Order of two Bloch levels at N in a body-centred cubic lattice with space group Im3̄m

A particle in the infinite continuum has H = −∇² + V, with

V = −0.1 C₁ + 0.1 C₂
C₁ = cos(x + y) + cos(x − y) + cyclic
C₂ = cos 3x cos y + cos 3x cos z + cyclic

Lengths are in units of a/2π and energies of (2πħ/a)²/2m, for a cube of side a. Reciprocal vectors G = (h, j, l) have integer entries with h + j + l even, and |G|² = h² + j² + l².

At Bloch vector k = (1/2, 1/2, 0), sector A is even under (x, y, z) → (−y, −x, z), (x, y, −z) and (y, x, z). Sector B is even under (y, x, z) and (x, y, −z), and odd under (−y, −x, z). Bound their lowest levels, E_A and E_B, and Δ = E_B − E_A. “+ cyclic” adds the two images, under x → y → z → x, of all the terms before it in its sum.

Bounds are rounded outwards (lower ones down, upper ones up), and each term in a sum's upper bound is rounded up. Percentages, and bounds on Δ for this V, come from the printed numbers.

Term by term V ≥ −(0.1×6 + 0.1×6) = −1.2, and subdividing the cell proves V ≥ v = −0.601.

Sector A has symmetrized waves of kinetic energy 0.5, 1.5, 2.5, …, of which 13 are needed.

function | kinetic energy t | mean square
f₁ = cos(x/2 + y/2) | 0.5 | 1/2
f₂ = cos(x/2 − y/2) cos z | 1.5 | 1/4
f₃ = cos(3x/2 − y/2) + cos(x/2 − 3y/2) | 2.5 | 1
f₄ = cos(3x/2 + y/2) cos z + cos(x/2 + 3y/2) cos z | 3.5 | 1/2
f₅ = cos(3x/2 + 3y/2) | 4.5 | 1/2
f₆ = cos(5x/2 + y/2) + cos(x/2 + 5y/2) | 6.5 | 1
f₇ = cos(5x/2 − y/2) cos z + cos(x/2 − 5y/2) cos z | 7.5 | 1/2
f₈ = cos(5x/2 − 3y/2) + cos(3x/2 − 5y/2) | 8.5 | 1
f₉ = cos(x/2 − y/2) cos 3z | 9.5 | 1/4
f₁₀ = cos(3x/2 + y/2) cos 3z + cos(x/2 + 3y/2) cos 3z | 11.5 | 1/2
f₁₁ = cos(7x/2 − y/2) + cos(x/2 − 7y/2) | 12.5 | 1
f₁₂ = cos(7x/2 + y/2) cos z + cos(x/2 + 7y/2) cos z | 13.5 | 1/2
f₁₃ = cos(7x/2 + 3y/2) + cos(3x/2 + 7y/2) | 14.5 | 1

C₁f₁ = (1/2) f₁ + 2 f₂ + (1/2) f₃ + f₄ + (1/2) f₅
C₂f₁ = (1/4) f₆ + (1/2) f₇ + (1/4) f₈ + f₉ + (1/2) f₁₀ + (1/4) f₁₁ + (1/2) f₁₂ + (1/4) f₁₃
Vf₁ = −0.05 f₁ − 0.2 f₂ − 0.05 f₃ − 0.1 f₄ − 0.05 f₅ + 0.025 f₆ + 0.05 f₇ + 0.025 f₈ + 0.1 f₉ + 0.05 f₁₀ + 0.025 f₁₁ + 0.05 f₁₂ + 0.025 f₁₃

So f₁ has energy θ = 0.5 − 0.05 = 0.45, and squared couplings (after normalization) w₂ = 0.2²/2 = 0.02, w₃ = 0.05²×2 = 0.005, w₄ = 0.1² = 0.01, w₅ = 0.05² = 0.0025, w₆ = 0.025²×2 = 0.00125, w₇ = 0.05² = 0.0025, w₈ = 0.025²×2 = 0.00125, w₉ = 0.1²/2 = 0.005, w₁₀ = 0.05² = 0.0025, w₁₁ = 0.025²×2 = 0.00125, w₁₂ = 0.05² = 0.0025 and w₁₃ = 0.025²×2 = 0.00125. Orthogonal to f₁, H ≥ t + v ≥ 1.5 − 0.601 = 0.899. By the Schur complement, any E below 0.899 with Σ w/(t + v − E) ≤ θ − E is a lower bound. At E = 0.399 the sum is 0.02/0.5 + 0.005/1.5 + 0.01/2.5 + 0.0025/3.5 + 0.00125/5.5 + 0.0025/6.5 + 0.00125/7.5 + 0.005/8.5 + 0.0025/10.5 + 0.00125/11.5 + 0.0025/12.5 + 0.00125/13.5 ≤ 0.0400 + 0.0034 + 0.0040 + 0.0008 + 0.0003 + 0.0004 + 0.0002 + 0.0006 + 0.0003 + 0.0002 + 0.0002 + 0.0001 = 0.0505, and θ − E = 0.051, so E_A ≥ 0.399. Temple's inequality, with variance Σw = 0.055 and the second level at least 0.899, gives 0.45 − 0.055/0.449 ≥ 0.327. V averages −0.05 in f₂, so f₁ + u f₂ has energy (0.45 − 0.2 u + 0.725 u²)/(1 + 0.5 u²), and u = 0.2 gives E_A ≤ 0.431.

Sector B starts at t = 0.5, 2.5, 3.5, …, of which eleven are needed.

function | t | mean square
g₁ = sin(x/2 + y/2) | 0.5 | 1/2
g₂ = sin(3x/2 − y/2) − sin(x/2 − 3y/2) | 2.5 | 1
g₃ = sin(3x/2 + y/2) cos z + sin(x/2 + 3y/2) cos z | 3.5 | 1/2
g₄ = sin(3x/2 + 3y/2) | 4.5 | 1/2
g₅ = sin(5x/2 + y/2) + sin(x/2 + 5y/2) | 6.5 | 1
g₆ = sin(5x/2 − y/2) cos z − sin(x/2 − 5y/2) cos z | 7.5 | 1/2
g₇ = sin(5x/2 − 3y/2) − sin(3x/2 − 5y/2) | 8.5 | 1
g₈ = sin(3x/2 + y/2) cos 3z + sin(x/2 + 3y/2) cos 3z | 11.5 | 1/2
g₉ = sin(7x/2 − y/2) − sin(x/2 − 7y/2) | 12.5 | 1
g₁₀ = sin(7x/2 + y/2) cos z + sin(x/2 + 7y/2) cos z | 13.5 | 1/2
g₁₁ = sin(7x/2 + 3y/2) + sin(3x/2 + 7y/2) | 14.5 | 1

C₁g₁ = −(1/2) g₁ + (1/2) g₂ + g₃ + (1/2) g₄
C₂g₁ = −(1/4) g₅ − (1/2) g₆ − (1/4) g₇ + (1/2) g₈ + (1/4) g₉ + (1/2) g₁₀ + (1/4) g₁₁
Vg₁ = 0.05 g₁ − 0.05 g₂ − 0.1 g₃ − 0.05 g₄ − 0.025 g₅ − 0.05 g₆ − 0.025 g₇ + 0.05 g₈ + 0.025 g₉ + 0.05 g₁₀ + 0.025 g₁₁

Here θ = 0.5 + 0.05 = 0.55, and w₂ = 0.05²×2 = 0.005, w₃ = 0.1² = 0.01, w₄ = 0.05² = 0.0025, w₅ = 0.025²×2 = 0.00125, w₆ = 0.05² = 0.0025, w₇ = 0.025²×2 = 0.00125, w₈ = 0.05² = 0.0025, w₉ = 0.025²×2 = 0.00125, w₁₀ = 0.05² = 0.0025 and w₁₁ = 0.025²×2 = 0.00125. E must stay below 2.5 − 0.601 = 1.899. At E = 0.539 the sum is 0.005/1.36 + 0.01/2.36 + 0.0025/3.36 + 0.00125/5.36 + 0.0025/6.36 + 0.00125/7.36 + 0.0025/10.36 + 0.00125/11.36 + 0.0025/12.36 + 0.00125/13.36 ≤ 0.0037 + 0.0043 + 0.0008 + 0.0003 + 0.0004 + 0.0002 + 0.0003 + 0.0002 + 0.0003 + 0.0001 = 0.0106, and θ − E = 0.011, so E_B ≥ 0.539. Temple's inequality, with variance Σw = 0.03, gives 0.55 − 0.03/1.349 ≥ 0.527. V averages −0.075 in g₃, so g₁ + u g₃ has energy (0.55 − 0.2 u + 3.425 u²)/(1 + u²), and u = 0.035 gives E_B ≤ 0.547.

So far 0.108 ≤ Δ ≤ 0.148, which already puts A lower. Now let P project on a sector's n functions of least kinetic energy, listed above or not. Ritz's upper bound ignores the rest. Schur's lower bound keeps the couplings to them, but lowers V to −0.601 among them. Aronszajn's lowers W = V + 0.601 ≥ 0 to WP(PWP)⁻¹PW, and also bounds the second level, which Temple's inequality needs.

sector | n | Ritz (upper) | Schur | Aronszajn | Temple | (upper − best lower)/splitting | time
A | 1 | 0.450 | 0.399 | 0.403 | 0.344 | 39% | 3 ms
A | 3 | 0.4270 | 0.4190 | 0.4192 | 0.3937 | 6.4% | 3 ms
A | 7 | 0.4223 | 0.4200 | 0.4200 | 0.4034 | 1.9% | 3 ms
A | 16 | 0.42070 | 0.42016 | 0.42016 | 0.41425 | 0.45% | 4 ms
A | 38 | 0.42018092 | 0.42018051 | 0.42018051 | 0.42017163 | 0.00034% | 8 ms
B | 1 | 0.5500 | 0.5398 | 0.5400 | 0.5279 | 8.2% | 3 ms
B | 3 | 0.5438 | 0.5411 | 0.5412 | 0.5351 | 2.1% | 3 ms
B | 7 | 0.5428 | 0.5413 | 0.5413 | 0.5364 | 1.2% | 5 ms
B | 16 | 0.54173 | 0.54141 | 0.54141 | 0.53974 | 0.26% | 6 ms
B | 37 | 0.54142871 | 0.54142860 | 0.54142860 | 0.54142731 | 9.1×10⁻⁵% | 9 ms

Hence 0.12124768 ≤ Δ ≤ 0.12124820, and A is lower. Among all the levels at this k (uncertified), E_A is band 1 and E_B is band 2.

First-order perturbation theory gives Δ = 0.1. Second order gives 0.45 − 0.02/1 − 0.005/2 − 0.01/3 − 0.0025/4 − 0.00125/6 − 0.0025/7 − 0.00125/8 − 0.005/9 − 0.0025/11 − 0.00125/12 − 0.0025/13 − 0.00125/14 ≈ 0.42165 for A, which is provably too high, by about 1.2% of |Δ|. For B it gives 0.55 − 0.005/2 − 0.01/3 − 0.0025/4 − 0.00125/6 − 0.0025/7 − 0.00125/8 − 0.0025/11 − 0.00125/12 − 0.0025/13 − 0.00125/14 ≈ 0.54221, which is provably too high, by about 0.64% of |Δ|.

By Hellmann–Feynman, ⟨C⟩ is a level's slope in that term's amplitude. The means in the converged states are uncertified, and the last column is proved.

term | mean in f₁ | in state A | in g₁ | in state B | Δ without the term
C₁ | 1/2 | 1.07 | −1/2 | −0.35 | [0.000546, 0.000547]
C₂ | 0 | −0.04 | 0 | −0.03 | [0.121, 0.122]